Energy bounds for the spin-½ XXZ chain with bonds from the substitution A → AB, B → AAA

An infinite chain has spins Sₙ of length ½ (ħ = 1). A bond of type A adds 0.5 (SˣₙSˣₙ₊₁ + SʸₙSʸₙ₊₁) + SᶻₙSᶻₙ₊₁ to H, and one of type B adds SˣₙSˣₙ₊₁ + SʸₙSʸₙ₊₁ + 2 SᶻₙSᶻₙ₊₁. The letters are those of the infinite word that A → AB, B → AAA generates. Bound the ground-state energy per site, e.

Bounds are rounded outwards (lower ones down, upper ones up). Gaps come from the printed bounds.

The word begins ABAAAABABABABAAAABAAAABA. The letter counts transform by [[1, 3], [1, 0]], with leading eigenvalue (1 + √13)/2, so A and B have frequencies (5 − √13)/2 and (−3 + √13)/2. Counting longer words in the substituted ones gives theirs likewise. Share each term equally among the windows of three spins that hold it. H is the sum of the windows' operators, so e is at least the mean of their lowest levels.

bonds | frequency | operator | lowest level
AA | 4 − √13 | 0.25 (Sˣ₁Sˣ₂ + Sʸ₁Sʸ₂) + 0.5 Sᶻ₁Sᶻ₂ + 0.25 (Sˣ₂Sˣ₃ + Sʸ₂Sʸ₃) + 0.5 Sᶻ₂Sᶻ₃ | −(1 + √3)/8 ≈ −0.3415
AB | (−3 + √13)/2 | 0.25 (Sˣ₁Sˣ₂ + Sʸ₁Sʸ₂) + 0.5 Sᶻ₁Sᶻ₂ + 0.5 (Sˣ₂Sˣ₃ + Sʸ₂Sʸ₃) + Sᶻ₂Sᶻ₃ | −(3 + √33)/16 ≈ −0.5465
BA | (−3 + √13)/2 | 0.5 (Sˣ₁Sˣ₂ + Sʸ₁Sʸ₂) + Sᶻ₁Sᶻ₂ + 0.25 (Sˣ₂Sˣ₃ + Sʸ₂Sʸ₃) + 0.5 Sᶻ₂Sᶻ₃ | −(3 + √33)/16 ≈ −0.5465

So e ≥ −0.4657.

On four spins equal shares give −0.4873. Shares may depend on the word, if they still add up along the chain. These optimized and rounded ones do better:

bonds | frequency | operator | lowest level
AAA | (8 − 2√13)/3 | 0.1 (Sˣ₁Sˣ₂ + Sʸ₁Sʸ₂) + 0.2 Sᶻ₁Sᶻ₂ + 0.3 (Sˣ₂Sˣ₃ + Sʸ₂Sʸ₃) + 0.6 Sᶻ₂Sᶻ₃ + 0.1 (Sˣ₃Sˣ₄ + Sʸ₃Sʸ₄) + 0.2 Sᶻ₃Sᶻ₄ | −0.35
AAB | (4 − √13)/3 | 0.1 (Sˣ₁Sˣ₂ + Sʸ₁Sʸ₂) + 0.2 Sᶻ₁Sᶻ₂ + 0.4 (Sˣ₂Sˣ₃ + Sʸ₂Sʸ₃) + 0.8 Sᶻ₂Sᶻ₃ + 0.5 (Sˣ₃Sˣ₄ + Sʸ₃Sʸ₄) + Sᶻ₃Sᶻ₄ | −0.7
ABA | (−3 + √13)/2 | 0 | 0
BAA | (4 − √13)/3 | 0.5 (Sˣ₁Sˣ₂ + Sʸ₁Sʸ₂) + Sᶻ₁Sᶻ₂ + 0.4 (Sˣ₂Sˣ₃ + Sʸ₂Sʸ₃) + 0.8 Sᶻ₂Sᶻ₃ + 0.1 (Sˣ₃Sˣ₄ + Sʸ₃Sʸ₄) + 0.2 Sᶻ₃Sᶻ₄ | −0.7
BAB | (−17 + 5√13)/6 | 0.5 (Sˣ₁Sˣ₂ + Sʸ₁Sʸ₂) + Sᶻ₁Sᶻ₂ + 0.5 (Sˣ₂Sˣ₃ + Sʸ₂Sʸ₃) + Sᶻ₂Sᶻ₃ + 0.5 (Sˣ₃Sˣ₄ + Sʸ₃Sʸ₄) + Sᶻ₃Sᶻ₄ | −(3 + √33)/8 ≈ −1.0931

So e ≥ −0.4634.

From above, cut the chain into blocks in symmetrized ground states, so that cut bonds average to zero. For example, open blocks have ground energies −0.500 for A, −1.000 for B, −1.093 for AAA, −1.561 for AAB, −1.366 for ABA and −2.045 for BAB. Optimized cuts give e ≤ −0.368 for blocks of up to 2 spins, −0.400 for 4, −0.409 for 6, −0.415 for 8, −0.418 for 10, −0.420 for 12 and −0.421 for 14. With up to six, the main blocks are BABAB (34% of the spins), BAAA (16%) and ABAAA (15%). After 8 substitutions A and B become blocks of 725 and 942 spins that tile the chain with the frequencies of A and B. On them, matrix-product states of bond dimension 16 have energies of at most −308.44 and −404.24, so the mean energy over the mean length gives e ≤ −0.4267.

In the optimized lower bounds below, each window may pass to the next any operator on their common spins, which can beat the shares printed above. A gap is the distance to −0.4267, as a fraction of |e| ≈ 0.4267.

spins | words | equal shares | gap | optimized | gap | time
3 | 3 | −0.4657 | 9.1% | −0.4657 | 9.1% | 0.09 s
4 | 5 | −0.4873 | 14% | −0.463 | 8.5% | 0.2 s
5 | 7 | −0.454 | 6.4% | −0.443 | 3.8% | 0.6 s
6 | 9 | −0.460 | 7.8% | −0.4363 | 2.2% | 2 s
7 | 11 | −0.447 | 4.8% | −0.4319 | 1.2% | 21 s

Hence −0.4319 ≤ e ≤ −0.4267. The lower bound comes from the optimized windows of seven spins in this table, by a separate certificate that is not printed.